Building Bazley's bound for ¹A₁′, ³E′ and ¹E′ in two electrons on three charges 3/4 (equilateral triangle, R = 4 bohr)

Two electrons move in the continuum around fixed point charges: X(1), X(2) and X(3) form an equilateral triangle of side R, where R = 4. In atomic units Ĥ = h₁ + h₂ + 1/r₁₂, with h = −∇²/2 − (3/4)/r_X(1) − (3/4)/r_X(2) − (3/4)/r_X(3). Energies omit the Coulomb energy among the centres, 3·(9/16)/4 ≈ 0.422. The point group is D3h, with X(1) at (2.31, 0, 0), X(2) at (−1.15, 2.00, 0) and X(3) at (−1.15, −2.00, 0). In each of the sectors ¹A₁′ (totally symmetric), ³E′ (transforming like x) and ¹E′, the levels are E₀ ≤ E₁ ≤ …, with each multiplet counted once. Which configurations carry the lower bound on E₀?

Bounds are rounded outwards (lower ones down, upper ones up), and M's diagonal is rounded up with a margin. Gaps and percentages come from the printed numbers.

The states of h below −0.134 are counted by the eigenvalues above 1 of its Birman–Schwinger kernel. Expanding that in 1518 Sturmians, with a bound on the rest, shows that eigenvalue number 29 is at most 0.96, so there are only 28: 6×a₁′ + 6×e′ + 3×a₂″ + 3×e″ + a₂′. Gaussian orbitals |i⟩ approximate those, and a₂″ + 2×a₁′ + 2×e′ + e″ more, marked °, allow for correlation. Bounds on their residuals prove h ≥ Σ eᵢ|i⟩⟨i| − 0.134(1 − P), where P projects on all 37. These are the main ones used below, with their radius about the centre of charge and their e:

orbital | √⟨r²⟩ | e
1a₁′ | 2.55 | −0.7450
1e′ | 3.12 | −0.5780
1a₂″ | 3.99 | −0.3912
2a₁′ | 5.56 | −0.3176
2e′ | 4.9 | −0.3021
3a₁′ | 5.3 | −0.2619
3e′ | 7.0 | −0.2435
4a₁′ | 9.0 | −0.1782
6e′ | 12 | −0.1401
4a₂″° | 6.5 | −0.1092
7a₁′° | 6.9 | −0.0811
8e′° | 7.0 | −0.0254

Without repulsion a configuration has its bare energy, the sum of its e. A state with an electron outside P is only known to lie above −0.7450 − 0.134 = −0.8790, a ceiling on every bound from these orbitals. Bazley's projection restores part of the repulsion: by Cauchy–Schwarz, 1/r₁₂ is at least the operator that is (Q r₁₂ Q)⁻¹ on a set Q of configurations and 0 elsewhere, so that replacement lowers every level. A bound is set either by an eigenvalue of the matrix inside Q or by something left outside. Q starts from the lowest configuration. Each later step adds the lowest one outside if that holds the bound down, and otherwise the one that gains most at that step. The first few give a certificate: with their bare energies D on a diagonal and a rounded matrix M ≥ Q r₁₂ Q, completing squares in D + M⁻¹ − x leaves as many negative ones as there are eigenvalues below x. That is done with the exact M⁻¹ and shown rounded, without terms under 0.0005, and rounding M and x can leave it a little below the table's row for the same configurations. The conclusions use each table's last row, and not these short certificates.

¹A₁′ has 8·9/2 (a₁′⊗a₁′) + 8·9/2 (e′⊗e′) + 4·5/2 (a₂″⊗a₂″) + 4·5/2 (e″⊗e″) + 1·2/2 (a₂′⊗a₂′) = 93 configurations. From above, 128 correlated Gaussians give −1.1709, which leaves 0.3191 to recover from bare (1a₁′)².

added to Q | its bare energy | bound set by | E₀ ≥ | recovered
(1a₁′)² | −0.7450 − 0.7450 = −1.4900 | Q's matrix | −1.1885 | 94.5%
1a₁′ 2a₁′ | −0.7450 − 0.3176 = −1.0626 | Q's matrix | −1.1842 | 95.8%
(1e′)² | −0.5780 − 0.5780 = −1.1560 | Q's matrix | −1.1823 | 96.4%
1a₁′ 7a₁′° | −0.7450 − 0.0811 = −0.8261 | Q's matrix | −1.1810 | 96.8%
1a₁′ 4a₁′ | −0.7450 − 0.1782 = −0.9232 | Q's matrix | −1.1797 | 97.2%
(1a₂″)² | −0.3912 − 0.3912 = −0.7824 | Q's matrix | −1.1789 | 97.5%
1a₂″ 4a₂″° | −0.3912 − 0.1092 = −0.5004 | Q's matrix | −1.1786 | 97.6%
all 93 |  | Q's matrix | −1.1745 | 98.9%

For the first three, with x = −1.184:

rows of M | rows of M⁻¹, to four decimals | diagonal of D + M⁻¹ − x
3.32  −0.81  −0.96 | 0.3353  0.0399  0.0843 | 0.0293
−0.81  5.60  0.57 | 0.0399  0.1863  −0.0191 | 0.3077
−0.96  0.57  3.55 | 0.0843  −0.0191  0.3075 | 0.3355

The quadratic form is about 0.336(v₃ + 0.251v₁ − 0.057v₂)² + 0.307(v₂ + 0.146v₁)² + 0.0016v₁². Outside Q nothing is below 1a₁′ 3a₁′ at −1.0069, so E₀ ≥ −1.184, against the table's −1.1823.

³E′ has 8·8 (a₁′⊗e′) + 8·7/2 (e′⊗e′) + 8·1 (e′⊗a₂′) + 4·4 (a₂″⊗e″) + 4·3/2 (e″⊗e″) = 122 configurations. From above, 256 correlated Gaussians give −1.0818, which leaves 0.2412 to recover from bare 1a₁′ 1e′.

added to Q | its bare energy | bound set by | E₀ ≥ | recovered
1a₁′ 1e′ | −0.7450 − 0.5780 = −1.3230 | Q's matrix | −1.0952 | 94.4%
1e′ 2a₁′ | −0.5780 − 0.3176 = −0.8956 | Q's matrix | −1.0923 | 95.6%
1e′ 2e′ | −0.5780 − 0.3021 = −0.8801 | Q's matrix | −1.0911 | 96.1%
1e′ 7a₁′° | −0.5780 − 0.0811 = −0.6591 | Q's matrix | −1.0902 | 96.5%
1e′ 4a₁′ | −0.5780 − 0.1782 = −0.7562 | Q's matrix | −1.0891 | 97.0%
1a₁′ 3e′ | −0.7450 − 0.2435 = −0.9885 | Q's matrix | −1.0883 | 97.3%
1a₁′ 8e′° | −0.7450 − 0.0254 = −0.7704 | Q's matrix | −1.0875 | 97.6%
all 122 |  | Q's matrix | −1.0838 | 99.2%

For the first three, with x = −1.093:

rows of M | rows of M⁻¹, to four decimals | diagonal of D + M⁻¹ − x
4.40  −0.79  −0.52 | 0.2349  0.0292  0.0203 | 0.0049
−0.79  6.07  0.41 | 0.0292  0.1692  −0.0100 | 0.3666
−0.52  0.41  5.42 | 0.0203  −0.0100  0.1872 | 0.4001

The quadratic form is about 0.400(v₃ + 0.051v₁ − 0.025v₂)² + 0.366(v₂ + 0.081v₁)² + 0.0015v₁². Outside Q nothing is below 1a₁′ 2e′ at −1.0471, so E₀ ≥ −1.093, against the table's −1.0911.

¹E′ has 8·8 (a₁′⊗e′) + 8·9/2 (e′⊗e′) + 8·1 (e′⊗a₂′) + 4·4 (a₂″⊗e″) + 4·5/2 (e″⊗e″) = 134 configurations. From above, 256 correlated Gaussians give −1.0000, which leaves 0.3230 to recover from bare 1a₁′ 1e′.

added to Q | its bare energy | bound set by | E₀ ≥ | recovered
1a₁′ 1e′ | −0.7450 − 0.5780 = −1.3230 | (1e′)² | −1.1560 | 51.7%
(1e′)² | −0.5780 − 0.5780 = −1.1560 | 1a₁′ 2e′ | −1.0471 | 85.4%
1a₁′ 2e′ | −0.7450 − 0.3021 = −1.0471 | Q's matrix | −1.0142 | 95.6%
1a₁′ 8e′° | −0.7450 − 0.0254 = −0.7704 | Q's matrix | −1.0129 | 96.0%
1e′ 2e′ | −0.5780 − 0.3021 = −0.8801 | Q's matrix | −1.0118 | 96.3%
1a₁′ 3e′ | −0.7450 − 0.2435 = −0.9885 | Q's matrix | −1.0109 | 96.6%
1a₁′ 6e′ | −0.7450 − 0.1401 = −0.8851 | Q's matrix | −1.0102 | 96.8%
all 134 |  | Q's matrix | −1.0043 | 98.7%

For the first four, with x = −1.014:

rows of M | rows of M⁻¹, to four decimals | diagonal of D + M⁻¹ − x
3.04  −0.78  −0.06  −0.42 | 0.3504  0.0696  0.0148  0.0238 | 0.0414
−0.78  4.05  −0.72  0.08 | 0.0696  0.2671  0.0386  0.0024 | 0.1251
−0.06  −0.72  5.10  −0.18 | 0.0148  0.0386  0.2019  0.0065 | 0.1688
−0.42  0.08  −0.18  6.06 | 0.0238  0.0024  0.0065  0.1668 | 0.4104

The quadratic form is about 0.410(v₄ + 0.058v₁ + 0.006v₂ + 0.016v₃)² + 0.169(v₃ + 0.085v₁ + 0.229v₂)² + 0.116(v₂ + 0.569v₁)² + 0.0011v₁². Outside Q nothing is below 1a₁′ 3e′ at −0.9885, so E₀ ≥ −1.014, against the table's −1.0129. Ignoring everything outside Q, 1a₁′ 1e′ alone, with its own ⟨r₁₂⟩, would give the false −1.3230 + 1/3.034 ≈ −0.993. Using only M's diagonal would give −0.994, which is 0.0060 above the upper bound.

Taking out of the full Q every configuration with an orbital of one symmetry lowers the bounds by:

orbitals | ¹A₁′ | ³E′ | ¹E′
a₁′ | 0.3155 (to bare (1a₁′)²) | 0.2392 (to bare 1a₁′ 1e′) | 0.3187 (to bare 1a₁′ 1e′)
e′ | 0.0031 | 0.2392 (to bare 1a₁′ 1e′) | 0.3187 (to bare 1a₁′ 1e′)
a₂″ | 0.0020 | 0.0006 | 0.0013
e″ | 0.0003 | 0.0006 | 0.0013
a₂′ | under 0.0001 | under 0.0001 | under 0.0001

The full bounds took 29 s. In the vector that attains each (uncertified), the slack comes from the projected repulsion and from replacing h by e. Those two parts reach from the unrounded bound up to that vector's own true energy, and so need not add up to the gap to the Gaussians' upper bound. That gap is also given relative to the ionization energy (the ion's ground energy, from a separate trial function, less this level's upper bound: −0.745 + 1.170 = 0.425 for ¹A₁′, −0.745 + 1.081 = 0.336 for ³E′, −0.745 + 1.000 = 0.255 for ¹E′).

sector | leading weights | true − projected repulsion | ⟨h₁ + h₂⟩ − bare | gap
¹A₁′ | (1a₁′)² 0.890, (1e′)² 0.070, 1a₁′ 2a₁′ 0.030 | 0.2775 − 0.2731 = 0.0044 | 0.0005 | 0.0036 (0.85%)
³E′ | 1a₁′ 1e′ 0.970, 1e′ 2a₁′ 0.0096, 1a₁′ 3e′ 0.0076 | 0.2282 − 0.2266 = 0.0016 | 0.0007 | 0.0020 (0.60%)
¹E′ | 1a₁′ 1e′ 0.684, (1e′)² 0.249, 1a₁′ 3e′ 0.039 | 0.2562 − 0.2512 = 0.0050 | 0.0010 | 0.0043 (1.7%)